Certifying the spin gap of a C₁₄H₁₄ dication with one hexagon in the Hubbard model

The neutral parent is C₁₄H₁₄, with the SMILES [CH2]C([CH2])=CC(=C)C(=C)c1ccccc1. Its 14 carbons, numbered in that order, have one π orbital each, and the 14 bonds are 1–2–3, 4–5–6, 7–8, 9–10–11–12–13–14, 2–4, 5–7, 7–9 and 9–14. The Hamiltonian is H = −t Σ hᵢⱼ + U Σ nᵢ↑nᵢ↓, where hᵢⱼ = Σσ (c†ᵢσ cⱼσ + h.c.) hops along a bond. Here t = 1 and U = 1.5, so energies are in units of t.

For 12 π electrons in this finite lattice model, E(M) is the lowest energy with Sᶻ = M, that is, with total spin at least M. Is the ground state a singlet, and by what margin?

Bounds are rounded outwards (lower ones down, upper ones up). Gaps and percentages come from the rounded numbers.

The Hückel levels are ±2.277, ±1.944, ±1.586, ±1.083, ±1, ±0.588 and 0 (twice), so 12 free electrons close a shell below a gap of 0.588.

Free electrons have −16.96 at M = 0 and −16.37 at M = 1. With the interaction, matrix-product states of bond dimension 200 give E(0) ≤ −13.359 and E(1) ≤ −13.164.

The trial states suggest Δ = E(1) − E(0) ≈ 0.195, but a positive lower bound on Δ needs a lower bound on E(1) above −13.359. We minimize ⟨H⟩ over moments for which ⟨A†B⟩ is a positive semidefinite matrix, and verify the dual solution in interval arithmetic. The sector enters as ⟨A†Z⟩ = 0 for Z = Σnᵢ − 12 and, for M = 1, the total Sᶻ − 1. Moments are averaged over the four permutations of the atoms that preserve H. Rung 0 draws A and B from 1, cᵢσ, nᵢ, nᵢ↑nᵢ↓, cᵢ↑cᵢ↓ and the spins Sᵢ, and each later rung adds a family, all together with adjoints, spin-rotated images and i ↔ j.

rung | added | moments | seconds | E(0) ≥ | E(1) ≥ | Δ ≥ | Δ ≤
0 | – | 432 and 791 | 0.8 | −16.958 | −16.370 | −3.011 | 3.794
1 | nᵢ↓cᵢ↑ on the 14 atoms | 606 and 1139 | 1.2 | −13.859 | −13.615 | −0.256 | 0.695
2 | Sᶻᵢcⱼ↑ + S⁻ᵢcⱼ↓ on the 14 bonds | 1187 and 2337 | 7.8 | −13.547 | −13.374 | −0.015 | 0.383
3 | c†ⱼ↓cᵢ↑cᵢ↓ on the 14 bonds | 2068 and 4146 | 33 | −13.524 | −13.352 | 0.007 | 0.360

Rung 3 is the first to prove Δ > 0, and the last bracket is 181% as wide as the expected gap. So the ground state is a singlet, and these bounds put every other spin at least 0.007 higher. The differences of each rung's two lower bounds, 0.244, 0.173 and 0.172 from rung 1 on, are only estimates. At rung 1, a rotation-invariant mixture with only ⟨S²⟩ ≥ 2 has 606 moments and gives E(1) ≥ −13.859, a loss of 0.244.

Some uncertified moments at rung 3, beside the symmetry-averaged trial states', are:

moment | M = 0, optimum | M = 0, trial | M = 1, optimum | M = 1, trial
⟨Sᶻ₁⟩ | 0.000 | 0.000 | 0.213 | 0.282
⟨Sᶻ₂⟩ | 0.000 | 0.000 | −0.013 | −0.031
⟨Sᶻ₄⟩ | 0.000 | 0.000 | 0.053 | −0.002
⟨Sᶻ₅⟩ | 0.000 | 0.000 | 0.007 | 0.003
⟨Sᶻ₆⟩ | 0.000 | 0.000 | 0.093 | 0.012
⟨Sᶻ₇⟩ | 0.000 | 0.000 | 0.023 | 0.027
⟨Sᶻ₈⟩ | 0.000 | 0.000 | 0.208 | 0.245
⟨Sᶻ₉⟩ | 0.000 | 0.000 | 0.047 | 0.046
⟨h₁₂⟩ | 1.192 | 1.217 | 1.142 | 1.124
⟨h₂₄⟩ | 0.927 | 0.878 | 0.988 | 1.030
⟨h₄₅⟩ | 1.101 | 1.132 | 1.065 | 1.049
⟨h₅₆⟩ | 1.310 | 1.320 | 1.280 | 1.349
⟨h₅₇⟩ | 0.777 | 0.729 | 0.815 | 0.786
⟨h₇₈⟩ | 1.478 | 1.606 | 1.244 | 1.206
⟨h₇₉⟩ | 0.829 | 0.732 | 0.950 | 0.972
⟨h₉,₁₀⟩ | 1.137 | 1.204 | 1.033 | 1.036